Bound states of a network with four attractive vertices and four leads

The wires are AB, AJ, EG, FH, FI, GJ, JK of length 1; AC, CD, CE, DF, HK of length 2. Half-infinite leads start at B, D and G (two of them). A continuous ψ has the energy ∫ψ′² + Σαψ(vertex)², with α = −1 at A, D, E and K; α = 0 at F, G, I and J; α = 1 at B, C and H. Count the levels λ = −κ² below the continuum, and bound them.

Bounds on λ and κ are rounded outwards (lower ones down, upper ones up), and for the supersolution κ coth κℓ is rounded down and κ/sinh κℓ up. Percentages and factors come from the printed bounds, and are rounded up.

For given vertex values, named after the vertices, the least energy is approached with ψ linear on the wires and nearly constant on the leads:

3A²/2 + 2B² + 5C²/2 + E²/2 + 5F²/2 + 2G² + 5H²/2 + I² + 3J² + K²/2 − 2AB − AC − 2AJ − CD − CE − DF − 2EG − 2FH − 2FI − 2GJ − HK − 2JK
= 2(B − A/2)² + (I − F)² + (A − C/2 − J)² + (1/2)(E − C − 2G)² + (3/2)(F − D/3 − 2H/3)² − (1/6)(D + 3C + 2H)² + (5/2)(H + 2C/5 − K/5)² + (2/5)(K + C/2 − 5J/2)² + (11/4)(C − 4G/11)² − (4/11)(G + 11J/4)² + (9/4)J².

With two negative squares, there are exactly two negative levels.

Cutting every wire at its midpoint lowers all levels, and forcing ψ = 0 at a vertex's neighbours raises the lowest. Either way, each attractive vertex is left at the centre of a star, whose κ solves one equation.

vertex | cut star | pinned star
A | κ[2 tanh(κ/2) + tanh(κ)] = 1, κ ≤ 0.745 | unbound: Σ1/ℓ = 5/2 ≥ 1
D | κ[1 + 2 tanh(κ)] = 1, κ ≤ 0.514 | unbound: Σ1/ℓ = 1 ≥ 1
E, K | κ[tanh(κ/2) + tanh(κ)] = 1, κ ≤ 0.888 | unbound: Σ1/ℓ = 3/2 ≥ 1

So λ₁ ≥ −0.789. No pinned star binds, though the network does.

For given vertex values, the least energy plus κ²∫ψ² is a quadratic form. Its matrix Q has the diagonal α + κ×(leads) + Σκ coth κℓ and the off-diagonals −κ/sinh κℓ. At κ = 0.44, (κ coth κℓ, κ/sinh κℓ) is (1.063, 0.969) for ℓ = 1; (0.622, 0.441) for ℓ = 2. Rounded down and applied to (56, 22, 28, 33, 89, 23, 50, 27, 21, 66, 111), Q gives

A: 1.748×56 − 0.969×(22 + 66) − 0.441×28 = 0.268
B: 2.503×22 − 0.969×56 = 0.802
C: 2.866×28 − 0.441×(56 + 33 + 89) = 1.75
D: 0.684×33 − 0.441×(28 + 23) = 0.081
E: 0.685×89 − 0.441×28 − 0.969×50 = 0.167
F: 2.748×23 − 0.441×33 − 0.969×(27 + 21) = 2.139
G: 3.006×50 − 0.969×(89 + 66) = 0.105
H: 2.685×27 − 0.969×23 − 0.441×111 = 1.257
I: 1.063×21 − 0.969×23 = 0.036
J: 3.189×66 − 0.969×(56 + 50 + 111) = 0.201
K: 0.685×111 − 0.441×27 − 0.969×66 = 0.174

Such a positive vector with no negative row (a supersolution) makes Q positive semidefinite, so λ₁ ≥ −0.1936. In general Q has one negative pivot for each level below −κ². Take the pivots from A to K.

At κ = 0.434 they are 1.74, 1.96, 2.72, 0.601, 0.601, 2.41, 1.43, 2.29, 0.606, 1.65, 0.0021, and at 0.433 the negative one is K's −0.0015, so −0.18836 ≤ λ₁ ≤ −0.18748.
At κ = 0.188 they are 1.55, 1.56, 2.35, 0.133, 0.357, 0.370, −3.27, 2.23, 0.667, 0.969, 0.0028, and at 0.187 the negative ones are G's −3.7 and K's −0.016, so −0.03535 ≤ λ₂ ≤ −0.03496.

Against those upper bounds, κ² of the deepest cut stars overstates the binding energies by at most a factor of 4.3 and a factor of 23, and the supersolution, with κ set just above the numerical ground state's, overstates the first by at most 3.3%.

With R the inverse of the zero-energy form's matrix, changing one α by −1/Rᵥᵥ makes that form singular, and a level passes through zero.

vertex | α | Rᵥᵥ | the count becomes
A | −1 | 10/9 | 3 for α < −19/10 ≈ −1.90
B | 1 | 7/9 | 3 for α < −2/7 ≈ −0.286
C | 1 | 4/9 | 3 for α < −5/4
D | −1 | −32/9 | 1 for α ≥ −23/32 ≈ −0.719
E | −1 | 52/9 | 3 for α < −61/52 ≈ −1.17
F | 0 | 4/9 | 3 for α < −9/4
G | 0 | 11/18 | 3 for α < −18/11 ≈ −1.64
H | 1 | 17/18 | 3 for α < −1/17 ≈ −0.0588
I | 0 | 13/9 | 3 for α < −9/13 ≈ −0.692
J | 0 | 4/9 | 3 for α < −9/4
K | −1 | 13/2 | 3 for α < −15/13 ≈ −1.15